Replacing the repulsion by a one-electron potential: a lower bound on the ground-state energy of Rn⁸⁺

In Rn⁸⁺, N = 78 electrons move around a fixed nucleus of charge Z = 86. In atomic units their nonrelativistic Hamiltonian is H = Σ h_i + Σ 1/r_ij, with h = −½∇² − Z/r and the second sum over the 3003 pairs. We bound the ground-state energy E in the continuum, by a method that needs only a one-electron problem, however many electrons there are. The final bounds have been verified with all rounding errors included, and the other numbers are only computed. Proved bounds are rounded outwards, and the windows and percentages based on them come from the printed numbers. Some other working uses unrounded values, so its last digits may not match, and a number printed as zero may only be small.

The Hartree–Fock state 1s² 2s² 2p⁶ 3s² 3p⁶ 3d¹⁰ 4s² 4p⁶ 4d¹⁰ 4f¹⁴ 5s² 5p⁶ 5d¹⁰ ¹S gives E ≤ −21852. Let ρ be its spherically averaged density. Its repulsion, 7951, is the classical energy of ρ, 8336, less an exchange energy of 385, in which we include the electrons' interaction with themselves. Here it is by shells, with each pair's exchange divided equally.
shell | electrons | mean radius | mean of ρ | mean of ρ^(1/3) | exchange per electron
n = 1 | 2 | 0.0176 | 60918 | 35.2 | 30.2
n = 2 | 8 | 0.0652 | 6022 | 15.7 | 12.5
n = 3 | 18 | 0.164 | 1069 | 8.24 | 6.20
n = 4 | 32 | 0.399 | 186 | 4.02 | 2.89
n = 5 | 18 | 0.970 | 47.1 | 1.57 | 1.11

Onsager's lemma
Smear each electron into a Gaussian charge, proportional to exp(−|x − r_i|²/a²), whose width a may depend on its distance from the nucleus. Two such charges, of widths a and a′, repel by erf(r/√(a² + a′²))/r, which is less than 1/r, and each has a self-energy of 1/(√(2π) a). Now take any fixed screening charge σ. The smeared electrons minus σ have a nonnegative Coulomb energy, and expanding that gives Σ 1/r_ij ≥ Σ U(r_i) − C. Here C is the Coulomb energy of σ, and U is a smeared electron's energy in the field of σ, less its self-energy. If σ is a sum of Gaussians on the nucleus, with charges q_k and widths b_k, then
U(r) = Σ q_k erf(r/√(a² + b_k²))/r − 1/(√(2π) a), and C = Σ_jk q_j q_k/√(π(b_j² + b_k²)).
So E is at least the sum of the N lowest levels of h + U, counted with spin (an electron with no bound level left goes to the edge of the continuum), less C.

The distance of this bound from the Hartree–Fock energy has three parts. The smearing costs each electron the amount by which U falls short of the potential of σ, where the Hartree–Fock state saves only its exchange energy. The mismatch is the Coulomb energy of ρ − σ. The relaxation is how far the lowest levels of h + U lie below its mean in the Hartree–Fock orbitals.

One width for all
For σ, take one Gaussian for each shell, with that shell's charge and with b = (√π/2) times its mean radius. That makes b = 0.016, 0.058, 0.15, 0.35 and 0.86. In a uniform density ρ, smearing costs an electron πρa² + 1/(√(2π) a), which is least at a = 0.399ρ^(−1/3), where it is 1.5ρ^(1/3). The mean of ρ over all the electrons is 2513, which suggests a = 0.029. The true density varies within that distance, so we try some larger widths too.
a | N/(√(2π) a) | cost of smearing | bound
0.029 | 1073 | 1354 | −22836
0.044 | 707 | 1237 | −22719
0.065 | 479 | 1400 | −22888
The best is a = 0.044. Its distance from the Hartree–Fock energy is 1237 − 385 for the smearing, plus 6 for the mismatch and 8 for the relaxation.

A width that depends on position
The cost of smearing per electron is 101 for n = 1, 35.3 for n = 2, 14.6 for n = 3, 10.1 for n = 4 and 9.30 for n = 5. With the right width everywhere, 1.5ρ^(1/3) suggests 52.8, 23.5, 12.4, 6.04 and 2.36, or 752 in all. The width at one radius affects U only at that radius, so the best rule is simply to maximize U at each r.
r | σ(r) | 0.399σ^(−1/3) | best a | potential of σ | best U
0.018 | 32504 | 0.013 | 0.013 | 511 | 465
0.065 | 3026 | 0.028 | 0.028 | 393 | 371
0.16 | 424 | 0.053 | 0.052 | 280 | 269
0.4 | 41.2 | 0.12 | 0.11 | 164 | 158
0.97 | 1.49 | 0.35 | 0.31 | 78.4 | 76.5
We compare the best a with a straight line roughly matched to it, and with a flatter and a steeper line.
width | cost of smearing | bound
a = 0.0071 + 0.13r | 983 | −22459
a = 0.0071 + 0.26r | 761 | −22236
a = 0.0071 + 0.41r | 832 | −22307
the best at each r | 751 | −22226
We use the best width from now on. The distance from the Hartree–Fock energy is 751 − 385 for the smearing, plus 6 for the mismatch and 1 for the relaxation.

Improving the screening charge, step 1
The bound is stationary in σ when σ equals the smeared density of the electrons that fill the levels of h + U. That isn't the Hartree–Fock density, since U isn't the Hartree–Fock field, and the smearing spreads the charge. So we scan for a better σ, solving again for every try. We raise and lower each Gaussian's width and charge in turn, by three different amounts, and move two different amounts of charge each way between neighbouring Gaussians. We make the best change if it gains at least 0.15% of the distance from the Hartree–Fock energy, and at least one unit in the bound's last printed digit.
The best of the scan's 76 tries is to lower the charge of the Gaussian of width 0.016 to 1.85. It would gain only 0.7, so we keep σ as it is.

The proof
The screening charge has q = 2 with b = 0.016, q = 8 with b = 0.058, q = 18 with b = 0.15, q = 32 with b = 0.35 and q = 18 with b = 0.86, so C ≤ 8380.6. For a fixed width U falls with r, so its values on a fine grid give a step function below it. Counting the nodes of the radial equation for each l (Sturm) then proves these lower bounds on the levels, and that no other level is below the last of them.
level | electrons | Hartree–Fock orbital energy | level of h + U ≥
1s | 2 | −3234.0 | −3233.2
2s | 2 | −560.6 | −557.7
2p | 6 | −540.4 | −540.1
3s | 2 | −142.1 | −139.3
3p | 6 | −132.3 | −130.4
3d | 10 | −114.4 | −113.2
4s | 2 | −37.6 | −36.2
4p | 6 | −33.1 | −32.1
4d | 10 | −25.0 | −24.4
4f | 14 | −13.8 | −13.6
5s | 2 | −10.5 | −10.4
5p | 6 | −8.8 | −8.9
5d | 10 | −5.9 | −6.3
These sum to −13852.0 over the electrons. So −22233 ≤ E ≤ −21852. The window of 381 is 1.7% of the energy, and 0.99 times the exchange energy. The grid and the rounding account for 7 of it.

A second case, with the same method and notation
In Rn⁴⁺, N = 82 electrons move around a fixed nucleus of charge Z = 86. In atomic units their nonrelativistic Hamiltonian is H = Σ h_i + Σ 1/r_ij, with h = −½∇² − Z/r and the second sum over the 3321 pairs. We bound the ground-state energy E in the continuum, by a method that needs only a one-electron problem, however many electrons there are.

The Hartree–Fock state 1s² 2s² 2p⁶ 3s² 3p⁶ 3d¹⁰ 4s² 4p⁶ 4d¹⁰ 4f¹⁴ 5s² 5p⁶ 5d¹⁰ 6s² 6p² ³P gives E ≤ −21863. Let ρ be its spherically averaged density. Its repulsion, 8115, is the classical energy of ρ, 8501, less an exchange energy of 386, in which we include the electrons' interaction with themselves. Here it is by shells, with each pair's exchange divided equally.
shell | electrons | mean radius | mean of ρ | mean of ρ^(1/3) | exchange per electron
n = 1 | 2 | 0.0176 | 60929 | 35.2 | 30.2
n = 2 | 8 | 0.0652 | 6022 | 15.7 | 12.5
n = 3 | 18 | 0.164 | 1070 | 8.24 | 6.20
n = 4 | 32 | 0.399 | 186 | 4.02 | 2.89
n = 5 | 18 | 0.983 | 46.4 | 1.57 | 1.11
n = 6 | 4 | 2.07 | 13.3 | 0.553 | 0.379

One width for all
For σ, take one Gaussian for each shell, with that shell's charge and with b = (√π/2) times its mean radius. That makes b = 0.016, 0.058, 0.15, 0.35, 0.87 and 1.8. The mean of ρ over all the electrons is 2392, which suggests a = 0.030. The true density varies within that distance, so we try some larger widths too.
a | N/(√(2π) a) | cost of smearing | bound
0.03 | 1090 | 1387 | −22878
0.045 | 727 | 1275 | −22766
0.066 | 496 | 1436 | −22934
The best is a = 0.045. Its distance from the Hartree–Fock energy is 1275 − 386 for the smearing, plus 6 for the mismatch and 8 for the relaxation.

A width that depends on position
The cost of smearing per electron is 103 for n = 1, 36.1 for n = 2, 14.7 for n = 3, 9.90 for n = 4, 9.10 for n = 5 and 8.92 for n = 6. With the right width everywhere, 1.5ρ^(1/3) suggests 52.8, 23.5, 12.4, 6.04, 2.35 and 0.830, or 755 in all.
r | σ(r) | 0.399σ^(−1/3) | best a | potential of σ | best U
0.018 | 32504 | 0.013 | 0.013 | 513 | 467
0.065 | 3025 | 0.028 | 0.028 | 395 | 374
0.16 | 424 | 0.053 | 0.052 | 282 | 271
0.4 | 41.2 | 0.12 | 0.11 | 166 | 161
0.98 | 1.52 | 0.35 | 0.31 | 79.8 | 78.0
2.1 | 0.0461 | 1.1 | 0.77 | 38.9 | 38.2
We compare the best a with a straight line roughly matched to it, and with a flatter and a steeper line.
width | cost of smearing | bound
a = 0.0071 + 0.15r | 922 | −22407
a = 0.0071 + 0.31r | 762 | −22245
a = 0.0071 + 0.49r | 962 | −22448
the best at each r | 754 | −22238
We use the best width from now on. The distance from the Hartree–Fock energy is 754 − 386 for the smearing, plus 6 for the mismatch and 1 for the relaxation.

Improving the screening charge, step 1
The best of the scan's 92 tries is to lower the charge of the Gaussian of width 0.016 to 1.85. It would gain only 0.7, so we keep σ as it is.

The proof
The screening charge has q = 2 with b = 0.016, q = 8 with b = 0.058, q = 18 with b = 0.15, q = 32 with b = 0.35, q = 18 with b = 0.87 and q = 4 with b = 1.8, so C ≤ 8557.6. For a fixed width U falls with r, so its values on a fine grid give a step function below it. Counting the nodes of the radial equation for each l (Sturm) then proves these lower bounds on the levels, and that no other level is below the last of them.
level | electrons | Hartree–Fock orbital energy | level of h + U ≥
1s | 2 | −3231.9 | −3230.7
2s | 2 | −558.5 | −555.5
2p | 6 | −538.3 | −537.9
3s | 2 | −140.0 | −137.0
3p | 6 | −130.2 | −128.1
3d | 10 | −112.3 | −111.0
4s | 2 | −35.5 | −34.0
4p | 6 | −31.1 | −29.9
4d | 10 | −22.9 | −22.1
4f | 14 | −11.7 | −11.4
5s | 2 | −8.5 | −8.2
5p | 6 | −6.8 | −6.7
5d | 10 | −3.9 | −4.2
6s | 2 | −2.2 | −2.5
6p | 2 | −1.8 | −2.0
These sum to −13688.0 over the electrons. So −22246 ≤ E ≤ −21863. The window of 383 is 1.8% of the energy, and 0.99 times the exchange energy. The grid and the rounding account for 8 of it.

A third case, with the same method and notation
In At⁺, N = 84 electrons move around a fixed nucleus of charge Z = 85. In atomic units their nonrelativistic Hamiltonian is H = Σ h_i + Σ 1/r_ij, with h = −½∇² − Z/r and the second sum over the 3486 pairs. We bound the ground-state energy E in the continuum, by a method that needs only a one-electron problem, however many electrons there are.

The Hartree–Fock state 1s² 2s² 2p⁶ 3s² 3p⁶ 3d¹⁰ 4s² 4p⁶ 4d¹⁰ 4f¹⁴ 5s² 5p⁶ 5d¹⁰ 6s² 6p⁴ ³P gives E ≤ −21266. Let ρ be its spherically averaged density. Its repulsion, 8008, is the classical energy of ρ, 8388, less an exchange energy of 380, in which we include the electrons' interaction with themselves. Here it is by shells, with each pair's exchange divided equally.
shell | electrons | mean radius | mean of ρ | mean of ρ^(1/3) | exchange per electron
n = 1 | 2 | 0.0178 | 58786 | 34.8 | 29.9
n = 2 | 8 | 0.0660 | 5797 | 15.5 | 12.4
n = 3 | 18 | 0.166 | 1025 | 8.12 | 6.11
n = 4 | 32 | 0.408 | 176 | 3.94 | 2.83
n = 5 | 18 | 1.02 | 42.3 | 1.50 | 1.07
n = 6 | 6 | 2.44 | 8.21 | 0.472 | 0.333

One width for all
For σ, take one Gaussian for each shell, with that shell's charge and with b = (√π/2) times its mean radius. That makes b = 0.016, 0.059, 0.15, 0.36, 0.91 and 2.2. The mean of ρ over all the electrons is 2248, which suggests a = 0.030. The true density varies within that distance, so we try some larger widths too.
a | N/(√(2π) a) | cost of smearing | bound
0.03 | 1117 | 1405 | −22304
0.046 | 729 | 1277 | −22177
0.067 | 500 | 1432 | −22338
The best is a = 0.046. Its distance from the Hartree–Fock energy is 1277 − 380 for the smearing, plus 5 for the mismatch and 8 for the relaxation.

A width that depends on position
The cost of smearing per electron is 103 for n = 1, 36.0 for n = 2, 14.5 for n = 3, 9.69 for n = 4, 8.90 for n = 5 and 8.71 for n = 6. With the right width everywhere, 1.5ρ^(1/3) suggests 52.2, 23.2, 12.2, 5.91, 2.26 and 0.709, or 743 in all.
r | σ(r) | 0.399σ^(−1/3) | best a | potential of σ | best U
0.018 | 32179 | 0.013 | 0.014 | 507 | 461
0.066 | 2914 | 0.028 | 0.028 | 389 | 368
0.17 | 370 | 0.056 | 0.055 | 272 | 261
0.41 | 37.8 | 0.12 | 0.12 | 162 | 157
1 | 1.42 | 0.35 | 0.32 | 78.7 | 76.9
2.4 | 0.0349 | 1.2 | 0.89 | 34.7 | 34.1
We compare the best a with a straight line roughly matched to it, and with a flatter and a steeper line.
width | cost of smearing | bound
a = 0.0071 + 0.15r | 911 | −21806
a = 0.0071 + 0.31r | 749 | −21642
a = 0.0071 + 0.49r | 943 | −21839
the best at each r | 743 | −21635
We use the best width from now on. The distance from the Hartree–Fock energy is 743 − 380 for the smearing, plus 5 for the mismatch and 1 for the relaxation.

Improving the screening charge, step 1
The best of the scan's 92 tries is to lower the charge of the Gaussian of width 0.016 to 1.85. It would gain only 0.7, so we keep σ as it is.

The proof
The screening charge has q = 2 with b = 0.016, q = 8 with b = 0.059, q = 18 with b = 0.15, q = 32 with b = 0.36, q = 18 with b = 0.91 and q = 6 with b = 2.2, so C ≤ 8426.8. For a fixed width U falls with r, so its values on a fine grid give a step function below it. Counting the nodes of the radial equation for each l (Sturm) then proves these lower bounds on the levels, and that no other level is below the last of them.
level | electrons | Hartree–Fock orbital energy | level of h + U ≥
1s | 2 | −3153.0 | −3151.2
2s | 2 | −542.3 | −539.2
2p | 6 | −522.4 | −521.8
3s | 2 | −134.3 | −131.8
3p | 6 | −124.7 | −123.0
3d | 10 | −107.1 | −106.0
4s | 2 | −32.8 | −31.6
4p | 6 | −28.4 | −27.6
4d | 10 | −20.5 | −20.1
4f | 14 | −9.5 | −9.6
5s | 2 | −6.8 | −6.7
5p | 6 | −5.1 | −5.2
5d | 10 | −2.4 | −2.7
6s | 2 | −1.0 | −1.3
6p | 4 | −0.7 | −0.9
These sum to −13215.2 over the electrons. So −21642 ≤ E ≤ −21266. The window of 376 is 1.8% of the energy, and 0.99 times the exchange energy. The grid and the rounding account for 7 of it.

A fourth case, with the same method and notation
In Rn²⁺, N = 84 electrons move around a fixed nucleus of charge Z = 86. In atomic units their nonrelativistic Hamiltonian is H = Σ h_i + Σ 1/r_ij, with h = −½∇² − Z/r and the second sum over the 3486 pairs. We bound the ground-state energy E in the continuum, by a method that needs only a one-electron problem, however many electrons there are.

The Hartree–Fock state 1s² 2s² 2p⁶ 3s² 3p⁶ 3d¹⁰ 4s² 4p⁶ 4d¹⁰ 4f¹⁴ 5s² 5p⁶ 5d¹⁰ 6s² 6p⁴ ³P gives E ≤ −21865. Let ρ be its spherically averaged density. Its repulsion, 8184, is the classical energy of ρ, 8571, less an exchange energy of 387, in which we include the electrons' interaction with themselves. Here it is by shells, with each pair's exchange divided equally.
shell | electrons | mean radius | mean of ρ | mean of ρ^(1/3) | exchange per electron
n = 1 | 2 | 0.0176 | 60930 | 35.2 | 30.2
n = 2 | 8 | 0.0652 | 6023 | 15.7 | 12.5
n = 3 | 18 | 0.164 | 1070 | 8.24 | 6.20
n = 4 | 32 | 0.399 | 186 | 4.02 | 2.89
n = 5 | 18 | 0.987 | 46.2 | 1.57 | 1.11
n = 6 | 6 | 2.23 | 10.3 | 0.527 | 0.369

One width for all
For σ, take one Gaussian for each shell, with that shell's charge and with b = (√π/2) times its mean radius. That makes b = 0.016, 0.058, 0.15, 0.35, 0.87 and 2. The mean of ρ over all the electrons is 2335, which suggests a = 0.030. The true density varies within that distance, so we try some larger widths too.
a | N/(√(2π) a) | cost of smearing | bound
0.03 | 1117 | 1413 | −22906
0.045 | 745 | 1292 | −22786
0.066 | 508 | 1449 | −22948
The best is a = 0.045. Its distance from the Hartree–Fock energy is 1292 − 387 for the smearing, plus 6 for the mismatch and 8 for the relaxation.

A width that depends on position
The cost of smearing per electron is 103 for n = 1, 36.1 for n = 2, 14.7 for n = 3, 9.90 for n = 4, 9.10 for n = 5 and 8.91 for n = 6. With the right width everywhere, 1.5ρ^(1/3) suggests 52.8, 23.5, 12.4, 6.04, 2.35 and 0.790, or 756 in all.
r | σ(r) | 0.399σ^(−1/3) | best a | potential of σ | best U
0.018 | 32504 | 0.013 | 0.013 | 514 | 468
0.065 | 3025 | 0.028 | 0.028 | 396 | 374
0.16 | 424 | 0.053 | 0.052 | 283 | 272
0.4 | 41.2 | 0.12 | 0.11 | 167 | 161
0.99 | 1.50 | 0.35 | 0.31 | 80.0 | 78.2
2.2 | 0.0484 | 1.1 | 0.80 | 37.9 | 37.2
We compare the best a with a straight line roughly matched to it, and with a flatter and a steeper line.
width | cost of smearing | bound
a = 0.0071 + 0.15r | 924 | −22411
a = 0.0071 + 0.31r | 763 | −22249
a = 0.0071 + 0.49r | 964 | −22452
the best at each r | 756 | −22241
We use the best width from now on. The distance from the Hartree–Fock energy is 756 − 387 for the smearing, plus 6 for the mismatch and 1 for the relaxation.

Improving the screening charge, step 1
The best of the scan's 92 tries is to lower the charge of the Gaussian of width 0.016 to 1.85. It would gain only 0.7, so we keep σ as it is.

The proof
The screening charge has q = 2 with b = 0.016, q = 8 with b = 0.058, q = 18 with b = 0.15, q = 32 with b = 0.35, q = 18 with b = 0.87 and q = 6 with b = 2, so C ≤ 8628.9. For a fixed width U falls with r, so its values on a fine grid give a step function below it. Counting the nodes of the radial equation for each l (Sturm) then proves these lower bounds on the levels, and that no other level is below the last of them.
level | electrons | Hartree–Fock orbital energy | level of h + U ≥
1s | 2 | −3231.0 | −3229.8
2s | 2 | −557.6 | −554.6
2p | 6 | −537.4 | −537.0
3s | 2 | −139.1 | −136.2
3p | 6 | −129.4 | −127.2
3d | 10 | −111.4 | −110.1
4s | 2 | −34.6 | −33.1
4p | 6 | −30.2 | −29.0
4d | 10 | −22.0 | −21.3
4f | 14 | −10.8 | −10.5
5s | 2 | −7.6 | −7.4
5p | 6 | −5.9 | −5.9
5d | 10 | −3.0 | −3.3
6s | 2 | −1.5 | −1.7
6p | 4 | −1.1 | −1.3
These sum to −13619.4 over the electrons. So −22249 ≤ E ≤ −21865. The window of 384 is 1.8% of the energy, and 0.99 times the exchange energy. The grid and the rounding account for 8 of it.